The 5dπ level of OH⁸⁺ at R = 8 bohr

An electron in ℝ³ has H = −½Δ − 8/r_A − 1/r_B in atomic units, with A and B fixed 8 apart. In ξ = (r_A+r_B)/8 and η = (r_B−r_A)/8, 5dπ has axial angular momentum m = 1, 2 nodes in ξ and one node in η. We enclose the 5dπ eigenvalue E.

Bounds are rounded outwards (lower ones down, upper ones up). Gaps and percentages come from the printed numbers, unless stated otherwise.

At R = 0 the level is the 5d state of charge 9, at −81/50. 4pπ and 5dπ never cross, so at large R they end at −2 (n = 4 on A) and −32/25 (n = 5 on A), 5dπ with parabolic numbers n₁ = 2, n₂ = 1. The multipole series −32/25 − 1/R + 15/(16R²) + 225/(64R³) estimates −1.3835, without proof.

With E = −(1/32)p², 2r_Ar_B(H−E) splits into
X = −∂(ξ²−1)∂ + 1/(ξ²−1) + p²(ξ²−1) − 72ξ on ξ > 1 and Y = −∂(1−η²)∂ + 1/(1−η²) + p²(1−η²) − 56η on |η| < 1.
Let α be X's third eigenvalue, and β Y's second. Both grow with p, and they cancel at the p of 5dπ. So any p and λ with α ≥ λ ≥ −β prove E ≥ −(1/32)p², and the reverse inequalities prove the reverse.

For a lower bound take p = 6.7 and λ = −6, and put ν = 72/2p = 360/67 and x = 13.4(ξ−1). Expand in Laguerre functions, f = √x e^(−x/2) Σ cₖLₖ⁽¹⁾(x), whose squared norms go as the binomials C(k+1,1). X is the diagonal 26.8(k+1) − ν(ν−1) − 72, plus D†D with D = x d/dx + x/2 − 293/67, minus 6.7/(x+26.8). D†D is a sum of squares that link neighbouring k. The last term is −1/4 plus more squares, since f²x/(x+26.8) is the minimum of (f−d)² + xd²/26.8 over a second series d with coefficients dₖ. Dropping the squares that reach k ≥ 4 can only lower X + 6. It leaves a diagonal tail ≥ 44.2 and this form, exact in the proof and rounded here:
−62.95c₀² − 72.29c₁² − 28.04c₂² + 69.81c₃² + (3.873c₀ + 2c₁)² + 2(2.873c₁ + 3c₂)² + 3(1.873c₂ + 4c₃)² + 0.25(c₀ − d₀)² + 0.5(c₁ − d₁)² + 0.75(c₂ − d₂)² + (c₃ − d₃)² + 0.01866(d₀ − d₁)² + 0.05597(d₁ − d₂)² + 0.1119(d₂ − d₃)².
Gaussian elimination, here and below on the exact form, gives the pivots 0.269 (d₀), −47.9 (c₀), 0.573 (d₁), −50.5 (c₁), 0.912 (d₂), 6.48 (c₂), 1.10 (d₃), 40.4 (c₃). Each negative one counts an eigenvalue under λ, and with 2 negative pivots, α ≥ −6.

On series Σ (2l+1)uₗPₗ⁽¹⁾(η) of associated Legendre functions, Y − 6 has the form Σ C(l+1,2)[(2l+1)(l²+l−62)uₗ² + 56(l+2)(uₗ−uₗ₊₁)² + 44.89(l+2)(l+3)(uₗ−uₗ₊₂)²/(2l+3)]. Dropping the squares that reach l ≥ 12 leaves a tail ≥ 94 and this symmetric 11×11 band matrix:
l | diagonal | to l+1 | to l+2 | pivot
1 | 95.74 | −168 | −107.7 | 95.7
2 | 384.8 | −672 | −384.8 | 90.0
3 | 1258 | −1680 | −897.8 | −7105
4 | 3359 | −3360 | −1714 | 5761
5 | 7758 | −5880 | −2901 | 6623
6 | 16067 | −9408 | −4525 | 8823
7 | 30555 | −14112 | −6654 | 12046
8 | 54273 | −20160 | −9356 | 17280
9 | 91172 | −27720 | −12697 | 30258
10 | 129476 | −36960 | – | 58235
11 | 155917 | – | – | 97241
With one negative pivot, β ≥ 6 and E ≥ −(1/32)(6.7)² ≥ −1.403.

For an upper bound keep every square, but set the coefficients with k ≥ 4 or l ≥ 12 to zero, which can only raise α and β. At p = 6.65, λ = −6 and ν = 720/133, X + 6 gives
−63.54c₀² − 73.89c₁² − 31.03c₂² + 65.03c₃² + (3.914c₀ + 2c₁)² + 2(2.914c₁ + 3c₂)² + 3(1.914c₂ + 4c₃)² + 4(0.9135c₃)² + 0.25(c₀ − d₀)² + 0.5(c₁ − d₁)² + 0.75(c₂ − d₂)² + (c₃ − d₃)² + 0.01880(d₀ − d₁)² + 0.05639(d₁ − d₂)² + 0.1128(d₂ − d₃)² + 0.1880d₃²,
with pivots 0.269 (d₀), −48.2 (c₀), 0.574 (d₁), −51.6 (c₁), 0.914 (d₂), 3.99 (c₂), 1.28 (d₃), −15.0 (c₃), so α < −6. Y − 6 gives Σ C(l+1,2)[(2l+1)(l²+l−62)uₗ² + 56(l+2)(uₗ−uₗ₊₁)² + 44.2225(l+2)(l+3)(uₗ−uₗ₊₂)²/(2l+3)]:
l | diagonal | to l+1 | to l+2 | pivot
1 | 94.13 | −168 | −106.1 | 94.1
2 | 379.1 | −672 | −379.1 | 79.2
3 | 1243 | −1680 | −884.5 | −8244
4 | 3328 | −3360 | −1688 | 5597
5 | 7702 | −5880 | −2857 | 6458
6 | 15974 | −9408 | −4458 | 8501
7 | 30413 | −14112 | −6555 | 11134
8 | 54067 | −20160 | −9217 | 13611
9 | 90884 | −27720 | −12509 | 10425
10 | 145834 | −36960 | – | −96260
11 | 225025 | – | – | 306671
With 2 negative pivots, β < 6 and E < −1.381.

Keeping N Laguerre and L Legendre terms, and tuning p, gives these bounds on E. The spreads are the distances between the two bounds on α, and on β, at the true p.
N | L | α spread | β spread | lower | upper | gap/(−E) | time
0 | 0 | – | – | −3.67 | none | – | 7 ms
4 | 3 | 0.04 | 82 | −2.76 | −0.86 | 137% | 9 ms
4 | 5 | 0.04 | 34 | −1.96 | −1.17 | 57% | 10 ms
4 | 7 | 0.04 | 11 | −1.57 | −1.34 | 17% | 10 ms
4 | 9 | 0.04 | 2 | −1.413 | −1.382 | 2.2% | 10 ms
4 | 11 | 0.04 | 0.05 | −1.3882 | −1.3865 | 0.12% | 10 ms
5 | 13 | 2×10⁻⁶ | 0.0007 | −1.386908 | −1.386895 | 0.00094% | 10 ms
5 | 15 | 2×10⁻⁶ | 5×10⁻⁶ | −1.38689635 | −1.38689622 | 9.4×10⁻⁶% | 9 ms
The first row, with no squares, solves 12p + 36/p − 1296/p² = 122.25. With long cuts but one whole group of squares omitted, the bound is −2.30 without 56(1−η) (66% too low), −2.01 without p²(1−η²) (45% too low), −1.56 without D†D (12% too low) and −1.38768 without the differences of the dₖ (0.057% too low). The estimate −1.3835 was 0.24% too high.

Uncertified, the eigenfunctions of X and Y for 5dπ have ⟨ξ⟩ = 1.461, ⟨ξ²⟩ = 2.267, ⟨η⟩ = 0.731 and ⟨η²⟩ = 0.567. So ⟨1/r_A⟩ = (1/4)(1.461 + 0.731)/(2.267 − 0.567) = 0.322, ⟨1/r_B⟩ = (1/4)(1.461 − 0.731)/(2.267 − 0.567) = 0.107. Their unrounded values give ⟨−½Δ⟩ = 1.30 and, by the virial theorem, dE/dR = 0.011.

Changing B's charge at R = 8, cuts that reach a gap of 0.01% before rounding give:
Z_B | p | N | L | E
0 | 6.4 | 5 | 12 | [−1.2802, −1.2799]
0.25 | 6.5 | 5 | 12 | [−1.3068, −1.3066]
0.5 | 6.5 | 5 | 12 | [−1.3335, −1.3333]
0.75 | 6.6 | 5 | 12 | [−1.3602, −1.3600]
1 | 6.7 | 5 | 12 | [−1.3871, −1.3868]
1.25 | 6.7 | 5 | 12 | [−1.4139, −1.4137]
1.5 | 6.8 | 5 | 12 | [−1.4409, −1.4406]